Lattice gas on the Shastry–Sutherland lattice, with V₁, V₂, V₃ and V₄

The infinite Shastry–Sutherland lattice has sites (1,−2), (−2,−1), (2,1), (−1,2), repeated with periods (6,0) and (0,6), with metric R² = x² + y². Each site has an occupation n = 0 or 1, and H = Σ V nᵢnⱼ, counting each pair once, with couplings labelled by symmetry class.

class | R² | example | pairs per site
1 | 8 | (4,−1) to (2,1) | 1/2
2 | 10 | (2,1) to (−1,2) | 2
3 | 20 | (−2,−1) to (2,1) | 1
4 | 32 | (1,−2) to (5,2) | 1/2

Bound the least energy per site E₀ at each density θ from 0 to 1/2, for (V₁, V₂, V₃, V₄) = (5, 2, −3, −2), (6, 3, 1, 1), (−8, 2, 2, 1), (3, 2, 1, −1), (−20, 17, 12, 12), (6, 4, 1, −1) and (3, 1, 1, −1).

With spatial averages θ = ⟨n⟩ and P = ⟨nᵢnⱼ⟩, the energy per site is E = (1/2)V₁P₁ + 2V₂P₂ + V₃P₃ + (1/2)V₄P₄. An inequality that holds in every state of a small cluster can be averaged over all the cluster's symmetry images. That makes it a linear constraint on these moments in any configuration, periodic or not. Below, a, b, c, … are the values on a cluster's sites, in order, and brackets give the classes of their pairs. Coexisting domains of two structures attain the chord between their points (θ, E). Kanamori's method proves a chord to be E₀ by writing E minus the chord as a sum of nonnegative terms.

For (5, 2, −3, −2), E = (5/2)P₁ + 4P₂ − 3P₃ − P₄. A search of periodic cells suggests these structures, with moments (θ, P₁, P₂, P₃, P₄):
I: the empty lattice; (0, 0, 0, 0, 0); E = 0
II: particles only where x − y ≡ 1, 11 mod 12 (8-site cell); (1/4, 0, 0, 1/4, 0); E = −3/4
III: particles only where y ≡ 1, 5 mod 9 (12-site cell); (1/3, 0, 0, 1/6, 1/3); E = −5/6
IV: particles only where x ≡ 0 mod 2 (4-site cell); (1/2, 1/2, 0, 1/2, 1/2); E = −3/4

On the 4-site cluster a (−1,2), b (1,−2), c (5,2), d (1,4) [da in class 1; ab, cd in 3; bc in 4], one of a = b, b = c, c = d, d ≠ a must fail. Their failure rates obey 2(2θ − 2P₃) + (2θ − 2P₄) + (1 − 2θ + 2P₁) ≥ 1, or L₁ = 2θ + P₁ − 2P₃ − P₄ ≥ 0.
Chord I–II is exact, as E + 3θ = (3/2)L₁ + P₁ + 4P₂ + (1/2)P₄ ≥ 0.
On the rhombus a (1,−2), b (4,−1), c (2,1), d (5,2) [bc in 1; ab, ac, bd, cd in 2; ad in 4], the integer N = a+b+c+d has ⟨N⟩ = 4θ and ⟨N²⟩ = 4θ + 2P₁ + 8P₂ + 2P₄, so (N−1)(N−2) ≥ 0 gives L₂ = 1 − 4θ + P₁ + 4P₂ + P₄ ≥ 0.
Chord II–III is exact, as E − (−θ − 1/2) = (3/2)L₁ + (1/2)L₂ + (1/2)P₁ + 2P₂ ≥ 0.
On (1,−2), (5,2) [in class 4], L₃ = ⟨b(1−a)⟩ = θ − P₄ ≥ 0.
Chord III–IV is exact, as E − ((1/2)θ − 1) = (3/2)L₁ + L₂ + (1/2)L₃ ≥ 0.

So at chemical potential μ the ground state has θ = 1/4 for −3 < μ < −1 and θ = 1/3 for −1 < μ < 1/2. A linear program at fixed θ also bounds E₀, starting from the range that the one-site moment leaves each term alone (Fréchet's inequalities). The table gives its bound at the θ of II, III and IV as larger clusters are admitted, and the worst gap there, relative to the 11/8 by which IV beats a random arrangement with the same θ, which has E = 5/8.

θ | 1/4 | 1/3 | 1/2 | gap
each term alone (Fréchet) | −1 | −4/3 | −2 | 91%
plus L on ≤ 4 sites | −3/4 | −5/6 | −3/4 | 0

For (6, 3, 1, 1), E = 3P₁ + 6P₂ + P₃ + (1/2)P₄. The candidates are:
I: θ = 0, E = 0
V: particles only where x + y ≡ 1 mod 3 (4-site cell); (1/4, 0, 0, 0, 0); E = 0
III: θ = 1/3, E = 1/3
VI: particles only where y ≡ 2 mod 3 (4-site cell); (1/2, 0, 1/4, 0, 0); E = 3/2

Chord I–V is exact, as E = 3P₁ + 6P₂ + P₃ + (1/2)P₄ ≥ 0.
On the square a (1,−2), b (−2,−1), c (2,1), d (−1,2) [ab, ac, bd, cd in 2; ad, bc in 3], N = a+b+c+d has ⟨N⟩ = 4θ and ⟨N²⟩ = 4θ + 8P₂ + 4P₃, so (N−1)(N−2) ≥ 0 gives L₄ = 1 − 4θ + 4P₂ + 2P₃ ≥ 0.
Chord V–III is exact, as E − (4θ − 1) = (1/2)L₂ + (1/2)L₄ + (5/2)P₁ + 2P₂ ≥ 0.
On (2,1), (−1,2), (1,4) [bc in 1; ab, ac in 2], (a+b+c−1)(a+b+c−2) ≥ 0 gives L₅ = 1 − 3θ + P₁ + 2P₂ ≥ 0.
Chord III–VI is exact, as E − (7θ − 2) = (1/2)L₂ + (1/2)L₄ + L₅ + (3/2)P₁ ≥ 0.
So θ = 1/4 for 0 < μ < 4 and θ = 1/3 for 4 < μ < 7. At θ = 1/2 the linear program's bound, with Fréchet's inequalities always kept, drops from 3/2 to 5/4 without L₅. No other single L matters there.

For (−8, 2, 2, 1), E = −4P₁ + 4P₂ + 2P₃ + (1/2)P₄. The candidates are:
I: θ = 0, E = 0
VII: particles only at (−7,−4), (−5,−2), (4,−1), (2,1), (10,5), (8,7), (−1,8), (1,10), with periods (18,0), (0,18) (36-site cell); (2/9, 2/9, 0, 0, 0); E = −8/9
VIII: particles only where x − y ≡ 1, 5, 15 mod 24 (16-site cell); (1/4, 1/4, 0, 0, 1/8); E = −15/16
IX: particles only where y ≡ 1, 8 mod 9 (12-site cell); (1/3, 1/3, 0, 1/6, 0); E = −1
X: particles only at (10,−7), (8,−5), (−7,−4), (−1,−4), (−5,−2), (1,−2), (4,−1), (2,1), (−7,2), (−5,4), (4,5), (10,5), (2,7), (8,7), (−1,8), (1,10), with periods (18,0), (0,18) (36-site cell); (4/9, 4/9, 1/9, 1/6, 1/9); E = −17/18
XI: particles only where x − y ≡ 1, 5, 7, 11, 15, 21 mod 24 (16-site cell); (1/2, 1/2, 1/8, 1/4, 1/4); E = −7/8

On (4,−1), (2,1) [in class 1], L₆ = ⟨b(1−a)⟩ = θ − P₁ ≥ 0.
Chord I–VII is exact, as E + 4θ = 4L₆ + 4P₂ + 2P₃ + (1/2)P₄ ≥ 0.
On a (1,−2), b (−2,−1), c (2,1), d (−1,2), e (5,2), f (1,4), g (−2,5), add these lines, whose means follow the arrows:
  −e − 2(a + b + c) → −7θ
  −2df → −2P₁
  2(ab + ac + bd + cd + ce) + dg → 11P₂
  2(ad + bc + ef) → 6P₃
  2ae → 2P₄
  bg − de → 0, in a further class 6, with R² = 36
  be − eg → 0, in a further class 7, with R² = 58
Over 2⁷ states the least sum is −2, so L₇ = 2 − 7θ − 2P₁ + 11P₂ + 6P₃ + 2P₄ ≥ 0.
Chord VII–VIII is exact, as E − (−(7/4)θ − 1/2) = (7/2)L₆ + (1/4)L₇ + (5/4)P₂ + (1/2)P₃ ≥ 0.
Chord VIII–IX is exact, as E − (−(3/4)θ − 3/4) = (1/4)L₄ + (7/2)L₆ + (1/4)L₇ + (1/4)P₂ ≥ 0.
On (1,−2), (2,1), (5,2) [ab, bc in 2; ac in 4], (a+b+c−1)(a+b+c−2) ≥ 0 gives L₈ = 1 − 3θ + 2P₂ + P₄ ≥ 0.
On a (1,−2), b (2,1), c (−1,2), d (5,2), e (1,4), add:
  −2(a + b + d) → −6θ
  −2ce → −2P₁
  2(ab + bd) + bc + be → 6P₂
  2(ac + de) → 4P₃
  2ad → 2P₄
Over 2⁵ states the least sum is −2, so L₉ = 1 − 3θ − P₁ + 3P₂ + 2P₃ + P₄ ≥ 0.
Chord IX–X is exact, as E − ((1/2)θ − 7/6) = (2/3)L₄ + (11/3)L₆ + (1/6)L₈ + (1/3)L₉ ≥ 0.
On the sites of L₇, add:
  −g − 2(d + e) − 4(a + b + c) → −17θ
  −2df → −2P₁
  2(ab + ac + bd + cd) + ce + dg → 10P₂
  2(ad + bc + ef) → 6P₃
  2ae + cg → 3P₄
  bg − de → 0, in class 6
  be − eg → 0, in class 7
Over 2⁷ states the least sum is −6, so L₁₀ = 6 − 17θ − 2P₁ + 10P₂ + 6P₃ + 3P₄ ≥ 0.
Chord X–XI is exact, as E − ((5/4)θ − 3/2) = (5/8)L₄ + (15/4)L₆ + (1/8)L₈ + (1/8)L₁₀ ≥ 0.
So θ = 2/9 for −4 < μ < −7/4, θ = 1/4 for −7/4 < μ < −3/4, θ = 1/3 for −3/4 < μ < 1/2 and θ = 4/9 for 1/2 < μ < 5/4. At θ = 1/2 the linear program's bound drops from −7/8 to −13/12 without L₄, −25/28 without L₈ and −11/12 without L₁₀. No other single L matters there.

For (3, 2, 1, −1), E = (3/2)P₁ + 4P₂ + P₃ − (1/2)P₄. The candidates are:
I: θ = 0, E = 0
XII: particles only at (4,−7), (−1,−4), (7,−2), (2,1), (−7,2), (−2,5), (8,7), (−5,10), with periods (18,0), (0,18) (36-site cell); (2/9, 0, 0, 0, 2/9); E = −1/9
III: θ = 1/3, E = 0
XIII: particles only at (−2,−7), (4,−7), (−7,−4), (−1,−4), (1,−2), (7,−2), (−4,1), (2,1), (−7,2), (5,2), (−2,5), (10,5), (2,7), (8,7), (−5,10), (7,10), with periods (18,0), (0,18) (36-site cell); (4/9, 1/9, 1/9, 1/6, 4/9); E = 5/9
XIV: particles only where x − y ≡ 1, 3 mod 8 (16-site cell); (1/2, 1/4, 1/8, 1/4, 1/2); E = 7/8

Chord I–XII is exact, as E + (1/2)θ = (1/2)L₃ + (3/2)P₁ + 4P₂ + P₃ ≥ 0.
On a (1,−2), b (−2,−1), c (4,−1), d (2,1), e (−1,2), f (5,2), g (1,4), add:
  −g − 2(b + d + e) → −7θ
  2eg + cd → 3P₁
  2(ab + be + de) + ac + ad + df + dg → 10P₂
  2(ae + bd + fg) → 6P₃
  −2af → −2P₄
  bg − cg → 0, in a further class 5, with R² = 34
  bc − ag → 0, in class 6
Over 2⁷ states the least sum is −2, so L₁₁ = 2 − 7θ + 3P₁ + 10P₂ + 6P₃ − 2P₄ ≥ 0.
Chord XII–III is exact, as E − (θ − 1/3) = (1/6)L₃ + (1/6)L₁₁ + P₁ + (7/3)P₂ ≥ 0.
On the sites of L₉, add:
  −2(b + c + e) → −6θ
  2ce → 2P₁
  2(bc + be) + ab + bd → 6P₂
  2(ac + de) → 4P₃
  −2ad → −2P₄
Over 2⁵ states the least sum is −2, so L₁₂ = 1 − 3θ + P₁ + 3P₂ + 2P₃ − P₄ ≥ 0.
Chord III–XIII is exact, as E − (5θ − 5/3) = (1/6)L₃ + (1/6)L₄ + (7/6)L₅ + (1/3)L₁₂ ≥ 0.
On a (1,−2), b (−2,−1), c (4,−1), d (2,1), e (−1,2), f (1,4), g (−2,5), add:
  2g − c − 2f − 4(a + b + d + e) → −17θ
  2ef + cd → 3P₁
  2(ab + ad + be + de) + ac + df → 10P₂
  4bd + 2ae → 6P₃
  −2dg → −2P₄
  bf − cf → 0, in class 5
  af + bc − 2bg → 0, in class 6
Over 2⁷ states the least sum is −6, so L₁₃ = 6 − 17θ + 3P₁ + 10P₂ + 6P₃ − 2P₄ ≥ 0.
Chord XIII–XIV is exact, as E − ((23/4)θ − 2) = (1/4)L₃ + (1/8)L₄ + (9/8)L₅ + (1/8)L₁₃ ≥ 0.
So θ = 2/9 for −1/2 < μ < 1, θ = 1/3 for 1 < μ < 5 and θ = 4/9 for 5 < μ < 23/4.

For (−20, 17, 12, 12), E = −10P₁ + 34P₂ + 12P₃ + 6P₄. The candidates are:
I: θ = 0, E = 0
VII: θ = 2/9, E = −20/9
IX: θ = 1/3, E = −4/3
X: θ = 4/9, E = 2
XI: θ = 1/2, E = 15/4

Chord I–VII is exact, as E + 10θ = 10L₆ + 34P₂ + 12P₃ + 6P₄ ≥ 0.
Chord VII–IX is exact, as E − (8θ − 4) = 6L₆ + 2L₇ + 12P₂ + 2P₄ ≥ 0.
Chord IX–X is exact, as E − (30θ − 34/3) = (16/3)L₄ + (28/3)L₆ + (16/3)L₈ + (2/3)L₉ ≥ 0.
Chord X–XI is exact, as E − ((63/2)θ − 12) = (21/4)L₄ + (19/2)L₆ + (21/4)L₈ + (1/4)L₁₀ ≥ 0.
So θ = 2/9 for −10 < μ < 8, θ = 1/3 for 8 < μ < 30 and θ = 4/9 for 30 < μ < 63/2. At θ = 1/2 the linear program's bound drops from 15/4 to 2 without L₄, 3 without L₈ and 11/3 without L₁₀. No other single L matters there.

For (6, 4, 1, −1), E = 3P₁ + 8P₂ + P₃ − (1/2)P₄. The candidates are:
I: θ = 0, E = 0
XII: θ = 2/9, E = −1/9
III: θ = 1/3, E = 0
IV: θ = 1/2, E = 7/4

Chord I–XII is exact, as E + (1/2)θ = (1/2)L₃ + 3P₁ + 8P₂ + P₃ ≥ 0.
Chord XII–III is exact, as E − (θ − 1/3) = (1/6)L₃ + (1/6)L₁₁ + (5/2)P₁ + (19/3)P₂ ≥ 0.
Chord III–IV is exact, as E − ((21/2)θ − 7/2) = (1/2)L₃ + (1/2)L₄ + 3L₅ ≥ 0.
So θ = 2/9 for −1/2 < μ < 1 and θ = 1/3 for 1 < μ < 21/2.

For (3, 1, 1, −1), E = (3/2)P₁ + 2P₂ + P₃ − (1/2)P₄. The candidates are:
I: θ = 0, E = 0
XII: θ = 2/9, E = −1/9
III: θ = 1/3, E = 0
XV: particles only at (1,−8), (7,−8), (−2,−7), (−7,−4), (5,−4), (1,−2), (10,−1), (−4,1), (2,1), (−7,2), (5,2), (13,4), (−2,5), (2,7), (8,7), (−2,11), with periods (18,−6), (6,18) (40-site cell); (2/5, 0, 1/10, 3/20, 2/5); E = 3/20
XVI: particles only at (4,−7), (10,−7), (1,−2), (7,−2), (−8,−1), (10,−1), (−16,1), (2,1), (14,1), (−13,2), (−7,2), (−1,2), (5,2), (11,2), (19,4), (−2,5), (−10,7), (2,7), (−5,10), (1,10), with periods (6,12), (24,−18) (44-site cell); (5/11, 0, 2/11, 2/11, 5/11); E = 7/22
VI: θ = 1/2, E = 1/2

Chord I–XII is exact, as E + (1/2)θ = (1/2)L₃ + (3/2)P₁ + 2P₂ + P₃ ≥ 0.
Chord XII–III is exact, as E − (θ − 1/3) = (1/6)L₃ + (1/6)L₁₁ + P₁ + (1/3)P₂ ≥ 0.
Chord III–XV is exact, as E − ((9/4)θ − 3/4) = (1/4)L₅ + (1/2)L₁₂ + (3/4)P₁ ≥ 0.
On a (1,−2), b (−2,−1), c (−4,1), d (2,1), e (−1,2), f (5,2), g (1,4), k (−2,5), l (4,5), m (2,7), add:
  −2(a + d + f) − 3(e + g) − 4(b + c + l + m) → −28θ
  5(bc + lm) + 2eg → 12P₁
  2(ab + be + ce + de + dg + fl + gl + gm) + ad + df → 18P₂
  2(ae + bd + ck + dl + fg + km) → 12P₃
  −2af − 4dk → −6P₄
  2(ac + fm) − (bg + cg + el + em) → 0, in class 5
Over 2¹⁰ states the least sum is −10, so L₁₄ = 5 − 14θ + 6P₁ + 9P₂ + 6P₃ − 3P₄ ≥ 0.
Chord XV–XVI is exact, as E − ((37/12)θ − 13/12) = (1/4)L₅ + (1/6)L₁₄ + (1/4)P₁ ≥ 0.
On a (1,−2), b (5,2), c (1,4), d (−1,2) [cd in 1; bc, da in 3; ab in 4], one of a = b, b ≠ c, c ≠ d, d ≠ a must fail. Their failure rates obey (2θ − 2P₄) + 2(1 − 2θ + 2P₃) + (1 − 2θ + 2P₁) ≥ 1, or L₁₅ = 1 − 2θ + P₁ + 2P₃ − P₄ ≥ 0.
Chord XVI–VI is exact, as E − (4θ − 3/2) = L₅ + (1/2)L₁₅ ≥ 0.
So θ = 2/9 for −1/2 < μ < 1, θ = 1/3 for 1 < μ < 9/4, θ = 2/5 for 9/4 < μ < 37/12 and θ = 5/11 for 37/12 < μ < 4. At θ = 5/11 the linear program's bound drops from 7/22 to 34/121 without L₅. No other single L matters there.

The searches whose results were kept took 0.7 s.